BC¹⁰⁺ at a bond length of 1.5, 5gπ state: a lower bound for an excited state, by cutting at its nodes

An electron moves around two fixed nuclei on the z axis: A, of charge 6, at z = −0.75, and B, of charge 5, at z = 0.75. Its distances are a from A and b from B. In atomic units, without the constant Coulomb energy between A and B,
  H = −∇²/2 + V, with V = −6/a − 5/b.
Use the prolate spheroidal coordinates λ = 2(a + b)/3 and μ = 2(a − b)/3, and let p = λ² − μ², so that λ ≥ 1, −1 ≤ μ ≤ 1 and V = 4μ/(3p) − 44λ/(3p). The eigenfunctions with angular momentum 1 about the axis can be taken to be (x + iy) times a function of λ times a function of μ. E is the energy of the one with no nodes in λ and three nodes in μ, named here by its united-atom limit. Numerically, E ≈ −2.59387 (computed). The task is to prove E ≥ −2.597 without a basis set.

With the factor x + iy taken out, 1.125p(H + 2.597) acts as the sum of
  L = −(λ² − 1)∂²/∂λ² − 4λ∂/∂λ + 2.921625λ² − 16.5λ and
  M = −(1 − μ²)∂²/∂μ² + 4μ∂/∂μ + 1.5μ − 2.921625μ².
Let F be L's eigenvalue with no nodes, and G be M's with three nodes. If −2.597 is replaced by a higher energy, F + G falls, because p > 0, and it vanishes at E. So the claim is that F + G ≥ 0. Numerically F ≈ −16.5948 and G ≈ 16.6187, so the two lower bounds can afford to lose 0.0239 between them.

To bound an eigenvalue with n nodes, cut the range at any n points. Vanishing there is n conditions, so by the min–max principle the eigenvalue is at least the lowest of the pieces' own lowest eigenvalues, for functions that vanish at the cuts. Nothing is lost if the cuts are at the true nodes. By Barta's inequality, a piece's lowest eigenvalue is at least the infimum of w = Lφ/φ, or Mφ/φ, for any smooth φ that is positive inside it. Take φ to be exp(−S) times a factor that vanishes at the cuts, with separate coefficients in S on each piece. Each round works on one variable, and first tries moving its cuts, if any are free to move. If there are none, or that wins back too little of the loss, it adds a term instead. The terms to try are drawn at random from a short list, with some constants sized from the computed mean of λ. They are judged by the total over the pieces, since moving the cuts can share out a gain. Optimized values are only computed. The losses come from the printed numbers, as does the final percentage, which is rounded up.

λ needs no cut.
On λ ≥ 1, with φ = exp(−αλ),
  w = −α²(λ² − 1) + (4α − 16.5)λ + 2.921625λ².
The best choice is α ≈ 0.784, for which inf w ≈ −18.74.

First cut μ at the nodes of the united atom's spherical harmonic, μ = −0.65, 0 and 0.65.
On −1 ≤ μ ≤ −0.65, with φ = (−0.65 − μ) exp(−αμ),
  w = −α²(1 − μ²) + (1.5 − 4α)μ − 2.921625μ² − 2α(1 − μ²)/(−0.65 − μ) − 4μ/(−0.65 − μ).
The best choice is α ≈ 1.85, for which inf w ≈ 13.81.
On −0.65 ≤ μ ≤ 0, with φ = −μ(0.65 + μ) exp(−αμ),
  w = −α²(1 − μ²) + (1.5 − 4α)μ − 2.921625μ² + (−2 + 2.6μ + 10μ²)/(μ(0.65 + μ)) − 2α(1 − μ²)(−0.65 − 2μ)/(μ(0.65 + μ)).
The best choice is α ≈ 1.02, for which inf w ≈ 16.53.
On 0 ≤ μ ≤ 0.65, with φ = μ(0.65 − μ) exp(−αμ),
  w = −α²(1 − μ²) + (1.5 − 4α)μ − 2.921625μ² − (−2 − 2.6μ + 10μ²)/(μ(0.65 − μ)) + 2α(1 − μ²)(0.65 − 2μ)/(μ(0.65 − μ)).
The best choice is α ≈ −0.949, for which inf w ≈ 17.54.
On 0.65 ≤ μ ≤ 1, with φ = (μ − 0.65) exp(−αμ),
  w = −α²(1 − μ²) + (1.5 − 4α)μ − 2.921625μ² + 2α(1 − μ²)/(μ − 0.65) + 4μ/(μ − 0.65).
The best choice is α ≈ −1.78, for which inf w ≈ 16.39.

Round 1. The bounds lose 2.1 on F and 2.8 on G, so work on G. The lowest piece is −1 ≤ μ ≤ −0.65. A piece's level rises as it shrinks, so adjust the cuts numerically, towards equal bounds. Rounded, the new cuts are at μ = −0.686, −0.038 and 0.645, and inf w on the pieces is 16.08, 16.13, 16.12 and 16.11.

Round 2. The bounds lose 2.1 on F and 0.54 on G, so work on F. The best S is about 0.8λ, for which w is −11.2, −14.8, −18.7, −3.5 and 126.7 at λ = 1.1, 1.6, 2.8, 5.5 and 10.9. Try another term in S:
  term | inf w
  ln(3 + λ) | −17.630
  1/(1 + λ) | −16.711
  ln(λ) | −16.641
Keep ln(λ), so that S = αλ + β ln(λ).

Round 3. The bounds lose 0.046 on F and 0.54 on G, so work on G. An attempt to move the cuts gains little. The piece whose bound is furthest below its own computed level is −0.038 ≤ μ ≤ 0.645, where the best S is about −0.87μ, for which w is 37.75, 17.32, 16.13, 16.54 and 18.84 at μ = 0, 0.15, 0.3, 0.45 and 0.59. Try another term in S:
  term | inf w on each piece
  μ² | 16.390, 16.521, 16.531, 16.410
  ln(2 + μ) | 16.351, 16.427, 16.617, 16.428
  μ³ | 16.365, 16.373, 16.351, 16.383
  1/(2 + μ) | 16.333, 16.389, 16.667, 16.437
Keep μ², which has the highest total, so that S = αμ + βμ².

Round 4. The bounds lose 0.046 on F and 0.23 on G, so work on G. The lowest piece is −1 ≤ μ ≤ −0.686. A piece's level rises as it shrinks, so adjust the cuts numerically, towards equal bounds. Rounded, the new cuts are at μ = −0.6869, −0.0383 and 0.6458, and inf w on the pieces is 16.455, 16.459, 16.457 and 16.456.

Round 5. The bounds lose 0.046 on F and 0.16 on G, so work on G. An attempt to move the cuts gains little. The piece whose bound is furthest below its own computed level is −0.0383 ≤ μ ≤ 0.6458, where the best S is about −1.064μ + 0.24μ², for which w is 27.94, 16.79, 16.48, 16.73 and 16.90 at μ = 0, 0.15, 0.3, 0.45 and 0.59. Try another term in S:
  term | inf w on each piece
  1/(2 + μ) | 16.506, 16.649, 16.729, 16.517
  μ⁶ | 16.507, 16.611, 16.625, 16.510
  μ⁴ | 16.509, 16.648, 16.674, 16.513
Keep 1/(2 + μ), which has the highest total, so that S = αμ + βμ² + γ/(2 + μ).

Round 6. The bounds lose 0.046 on F and 0.11 on G, so work on G. The lowest piece is −1 ≤ μ ≤ −0.6869. A piece's level rises as it shrinks, so adjust the cuts numerically, towards equal bounds. Rounded, the new cuts are at μ = −0.6882, −0.0392 and 0.6472, and inf w on the pieces is 16.6013, 16.5994, 16.5993 and 16.5975.

Round 7. The bounds lose 0.046 on F and 0.021 on G, so work on F. The best S is about 1.633λ − 2.39 ln(λ), for which w is −16.636, −16.603, −16.635, −15.705 and −4.183 at λ = 1.1, 1.6, 2.8, 5.5 and 10.9. Try another term in S:
  term | inf w
  1/(3 + λ) | −16.6020
  1/λ | −16.6041
  λ² | not tried, as it would send w to −∞ for large λ
  ln(1 + λ) | −16.5996
Keep ln(1 + λ), so that S = αλ + β ln(λ) + γ ln(1 + λ).

Round 8. The bounds lose 0.0048 on F and 0.021 on G, so work on G. An attempt to move the cuts gains little. The piece whose bound is furthest below its own computed level is −0.6882 ≤ μ ≤ −0.0392, where the best S is about 1.0911μ + 0.783μ² − 1.9/(2 + μ), for which w is 17.717, 16.600, 16.630, 16.609 and 18.438 at μ = −0.66, −0.51, −0.36, −0.22 and −0.09. Try another term in S:
  term | inf w on each piece
  1/(2 − μ) | 16.6091, 16.6461, 16.6089, 16.5995
  μ⁶ | 16.6027, 16.6327, 16.6063, 16.5996
  μ³ | 16.6087, 16.6396, 16.6118, 16.5998
  ln(1 + μ²) | 16.6093, 16.6276, 16.6154, 16.5997
Keep 1/(2 − μ), which has the highest total, so that S = αμ + βμ² + γ/(2 + μ) + δ/(2 − μ).

Round 9. The bounds lose 0.0048 on F and 0.019 on G, so work on G. The lowest piece is 0.6472 ≤ μ ≤ 1. A piece's level rises as it shrinks, so adjust the cuts numerically, towards equal bounds. Rounded, the new cuts are at μ = −0.68828, −0.03872 and 0.64747, and inf w on the pieces is 16.6150, 16.6152, 16.6151 and 16.6151.

The bounds are now about −16.5996 and 16.6150, whose sum is safely positive. So it is enough to prove F ≥ −16.61 and G ≥ 16.61. On each piece, try subsets of the terms, and keep the fewest that leave room for rounding. Round their coefficients one at a time, optimizing the rest again. With these rounded coefficients, each piece's inequality is one for a polynomial on an interval, and is proved by Bernstein subdivision:
  λ ≥ 1: φ = exp(−S) with S = 1.699λ − 2.05 ln(λ) − 0.7 ln(1 + λ) gives w ≥ −16.61
  −1 ≤ μ ≤ −0.68828: φ = (−0.68828 − μ) exp(−S) with S = −8.173μ − 1.93μ² + 0.3/(2 + μ) + 60/(2 − μ) gives w ≥ 16.61
  −0.68828 ≤ μ ≤ −0.03872: φ = (0.68828 + μ)(−0.03872 − μ) exp(−S) with S = −1.2197μ − 0.656μ² + 0.46/(2 + μ) + 12/(2 − μ) gives w ≥ 16.61
  −0.03872 ≤ μ ≤ 0.64747: φ = (0.03872 + μ)(0.64747 − μ) exp(−S) with S = 1.558μ − 0.731μ² + 12/(2 + μ) + 0.6/(2 − μ) gives w ≥ 16.61
  0.64747 ≤ μ ≤ 1: φ = (μ − 0.64747) exp(−S) with S = 4.216μ − 0.89μ² + 37/(2 + μ) gives w ≥ 16.61
Hence F + G ≥ 0, and E ≥ −2.597, which is within 0.13% of the computed E.